Glauber dynamics of the Ising model with mixed couplings on the diamond chain

Every site of the diamond chain (each hub site has 4 slanted bonds; each side site has 2 slanted bonds and 1 vertical bond) has a spin + or −. A configuration's weight has a factor 2/3 per slanted bond with equal spins and 5/3 per vertical bond with equal spins. At rate 1 each site is redrawn given the rest. Bound the generator's least nonzero decay rate Δ, for all large periodic systems whose length is a multiple of 6 cells.

All bounds and ranges are rounded outwards (lower limits down, upper ones up). The percentage width comes from the printed bounds.

Dobrushin's bound. A one-site difference between two coupled copies heals at rate 1. It spreads to a neighbour no faster than its influence, the total variation by which it changes that neighbour's law. So Δ ≥ 1 − Σ influence. Throughout, outside neighbours are treated as independent, even if shared or adjacent, which only adds cases. A site's law, as one neighbour (the partner) changes, with one row for each value of its odds:
other neighbours | odds +:− without the partner | P(+) if the partner is +, − | influence
hub site, slanted bond:
slanted +++ | 8:27 | 16/97, 4/13 | 180/1261
slanted ++− | 2:3 | 4/13, 1/2 | 5/26
slanted +−− | 3:2 | 1/2, 9/13 | 5/26
slanted −−− | 27:8 | 9/13, 81/97 | 180/1261
side site, slanted bond:
slanted +, vertical + | 10:9 | 20/47, 5/8 | 75/376
slanted +, vertical − | 2:5 | 4/19, 3/8 | 25/152
slanted −, vertical + | 5:2 | 5/8, 15/19 | 25/152
slanted −, vertical − | 9:10 | 3/8, 27/47 | 75/376
side site, vertical bond:
slanted ++ | 4:9 | 20/47, 4/19 | 192/893
slanted +− | 1:1 | 5/8, 3/8 | 1/4
slanted −− | 9:4 | 15/19, 27/47 | 192/893
Here weighting hub and side sites 7:6 multiplies each term by the neighbour's weight over the site's, and 1 − max((24/7)·75/376, (7/3)·5/26 + 1·1/4) gives Δ ≥ 47/156.

Pairs. Minus the generator is a sum H of projectors hₓ = 1 − (conditional average over site x), which commute unless adjacent, so H² ≥ H + Σ{h,h′} over bonds. Also {h,h′} ≥ −c(th + h′/t) for any t > 0, with c the two sites' maximal correlation given the rest. The largest distinct values:
bond | their odds without each other | joint weights | c²
slanted | 8:27, 10:9 | [[80,108], [405,243]] | 24300²/(188·648·485·351) = 0.02847
slanted | 8:27, 2:5 | [[16,60], [81,135]] | 2700²/(76·216·97·195) = 0.02348
slanted | 2:3, 10:9 | [[20,27], [45,27]] | 675²/(47·72·65·54) = 0.03836
slanted | 2:3, 2:5 | [[4,15], [9,15]] | 75²/(19·24·13·30) = 0.03163
vertical | 4:9, 4:9 | [[80,108], [108,405]] | 20736²/(188·513·188·513) = 0.0462
vertical | 4:9, 1:1 | [[20,12], [27,45]] | 576²/(32·72·47·57) = 48/893
vertical | 1:1, 1:1 | [[5,3], [3,5]] | 16²/(8·8·8·8) = 1/16
So c ≤ 0.1959 on slanted bonds and 1/4 on vertical bonds. Then weighting hub and side sites 7:6 multiplies each term by the neighbour's weight over the site's, and 1 − max((24/7)·0.1959, (7/3)·0.1959 + 1·1/4) gives Δ ≥ 0.2929.

The coefficient of h may depend on the other sites, which h leaves alone. An exact check shows {h,h′} + ah + a′h′ ≥ 0 with these a, listed by the site's odds without its partner, for partner +, −:
hub site, slanted bond: 8:27 → 0.17, 0.12; 2:3 → 0.18, 0.17; 3:2 → 0.17, 0.18; 27:8 → 0.12, 0.17
side site, slanted bond: 10:9 → 0.23, 0.23; 2:5 → 0.2, 0.19; 5:2 → 0.19, 0.2; 9:10 → 0.23, 0.23
side site, vertical bond: 4:9 → 0.2, 0.26; 9:4 → 0.26, 0.2; 1:1 → 0.26, 0.26
Over its bonds, a site's a add up, for example, to 0.12 + 3·0.18 = 0.66 amid slanted +++− (hub); 2·0.17 + 2·0.17 = 0.68 amid slanted ++−− (hub); 3·0.18 + 0.12 = 0.66 amid slanted +−−− (hub); 2·0.23 + 0.2 = 0.66 amid slanted ++, vertical + (side); 0.23 + 0.19 + 0.26 = 0.68 amid slanted +−, vertical + (side); 0.19 + 0.23 + 0.26 = 0.68 amid slanted +−, vertical − (side); 2·0.23 + 0.2 = 0.66 amid slanted −−, vertical − (side). The largest possible sum is 0.68, so Δ ≥ 0.32.

Clusters. A semidefinite program shares the products in H² among the bonds and the connected sets of k sites, so that each set's Σb{h,h′} + Σah is ≥ 0 for every boundary. Then Δ ≥ 1 − Σa, summed over the sets that contain a site.
k | shapes | boundary cases | Δ ≥ (each a constant) | Δ ≥ (each a depends on the neighbours) | unknowns in the latter | seconds
2 | 2 | 22 | 0.307 | 0.346 | 22 | 0.02
3 | 3 | 81 | 0.338 | 0.3650 | 76 | 0.2
4 | 3 | 148 | 0.354 | 0.3681 | 114 | 1
5 | 5 | 364 | 0.361 | 0.3694 | 189 | 15
Without the positive products of non-neighbours, k = 5 gives 0.3684.

Upper bound. Δ ≤ ⟨H²⟩/⟨H⟩ for any test function. Take Σεₓuₓ, with u = 1, −1 on +, − and ε changing sign across slanted bonds only. With dₓ = hₓuₓ, the ratio is 1 + 2Σ_bonds Re(ε*ε′)⟨dd′⟩/Σ_sites |ε|²⟨d²⟩. Each average lies between its extremes over all boundary conditions of a surrounding patch:
patch | ⟨d²⟩ hub | ⟨d²⟩ side | ⟨dd′⟩ slanted | ⟨dd′⟩ vertical | Δ ≤
6 sites (0.01 s) | 0.815 to 0.827 | 0.83 to 0.838 | 0.145 to 0.147 | −0.196 to −0.192 | 0.384
10 sites (0.02 s) | 0.8205 to 0.8214 | 0.8337 to 0.8341 | 0.14587 to 0.14595 | −0.1942 to −0.194 | 0.3755
14 sites (0.04 s) | 0.8209 to 0.82094 | 0.83388 to 0.83391 | 0.14591 to 0.145916 | −0.194094 to −0.194086 | 0.3751
20 sites (0.8 s) | 0.820922 to 0.820923 | 0.833893 to 0.833894 | 0.145913 to 0.145914 | −0.19409 to −0.194089 | 0.3750
Per cell, the last is 1 + (−8·0.145913 − 2·0.194089)/(0.820923 + 2·0.833894). So 0.3694 ≤ Δ ≤ 0.3750, a width of 1.5% of the upper bound.